Casimir bounds for spins 3/2 on a square trapezohedron

All 10 sites have spin s = 3/2. H = Σ J Sᵢ·Sⱼ over 16 bonds:
J = 1 on 1–2, 1–8, 2–3, 3–4, 4–5, 5–6, 6–7, 7–8
J = −1 on 1–9, 2–10, 3–9, 4–10, 5–9, 6–10, 7–9, 8–10
Bound E₀, the lowest of its 1,048,576 energies, by splitting H into solvable pieces.

Bounds are rounded outwards (lower ones down, upper ones up). Gaps, the slack and its shares come from the printed numbers.

If H is a sum of pieces, E₀ is at least the sum of their lowest eigenvalues. S(A) sums the spins on the sites A, so S(A)² = Σ s(s+1) + 2Σ Sᵢ·Sⱼ. Two such spins of sizes a and b, coupled to c (written a ⊗ b → c), have S(A)·S(B) = [c(c+1) − a(a+1) − b(b+1)]/2. Images are under the 16 symmetries generated by (2 8)(3 7)(4 6) and (1 2 3 4 5 6 7 8)(9 10).

Minimizing each bond, E₀ ≥ −8×(3/2)×(3/2 + 1) − 8×(3/2)×(3/2) = −48. That would need S₁·S(2,8) = −2×3.75 = −7.5, below its minimum −6.

A star is a site with some of its neighbours. A linear program shares the couplings among stars:
  0.5 S₁·S(2,8) ≥ −0.5×(3/2)×(3 + 1) = −3 [8 images]
  −S₁·S₉ ≥ −(3/2)×(3/2) = −2.25; likewise S₂·S₁₀, S₃·S₉, S₄·S₁₀, S₅·S₉, S₆·S₁₀, S₇·S₉ and S₈·S₁₀
Pairs in several pieces get their full J: 2×0.5 = 1 on 1–2 (and pairs equivalent by symmetry). So E₀ ≥ −8×3 − 8×2.25 = −42. Bicliques such as S(1,3)·S(2,9) gain nothing.

Any state's mean energy bounds E₀ from above. A collinear state with 2, 4, 6, 8, 10 down satisfies every bond and gives −16×2.25 = −36. In a coupled state Sᵢ acts as gᵢS(A) (projection theorem), with g = 1 at first. Joining A to B adds the energy K times the product S(A)·S(B), where K = Σ J gᵢgⱼ over the bonds between them:
  Align S(1,3,5,7,9) to 15/2: g = 1/5, inner bonds −4×1×2.25 = −9.
  Align S(2,4,6,8,10) to 15/2: g = 1/5, inner bonds −4×1×2.25 = −9.
  S(1,3,5,7,9) with S(2,4,6,8,10), 15/2 ⊗ 15/2 → 0: product (0 − 63.75 − 63.75)/2 = −63.75, K = 8×1×(1/5)×(1/5) = 0.32, energy −20.4.
So E₀ ≤ −2×9 − 20.4 = −38.4, with S = 0.

method | certified E₀ | relative gap to −39.610
16 bonds | ≥ −48.000 | 21%
+ 54 stars | ≥ −42.000 | 6.0%
+ 8 bicliques | ≥ −42.000 | 6.0%
+ mixtures of S(A)², S(B)², S(A)·S(B) (<0.1 s) | ≥ −42.000 | 6.0%
SDP, ⟨O†O⟩ ≥ 0 for O linear in the spins (7 moments, <0.1 s) | ≥ −60.001 | 51%
SDP, O quadratic (99 moments, <0.1 s) | ≥ −39.690 | 0.20%
collinear | ≤ −36.000 | 9.1%
coupled | ≤ −38.400 | 3.1%
matrix-product state (80 multiplets kept, S = 0, 0.8 s) | ≤ −39.610 | 0

Uncertified ⟨Sᵢ·Sⱼ⟩, averaged over images, in the matrix-product state (coupled state in brackets): −2.76 (−2.55) on 1–2, 2.19 (2.25) on 1–9. The last split's slack, −39.61 + 42 = 2.39, divides among its pieces by how far their means in that state (from unrounded correlations) exceed their minima:
piece | mean | minimum | share with images
0.5 S₁·S(2,8) | −2.758 | −3 | 81%
−S₁·S₉ | −2.194 | −2.25 | 19%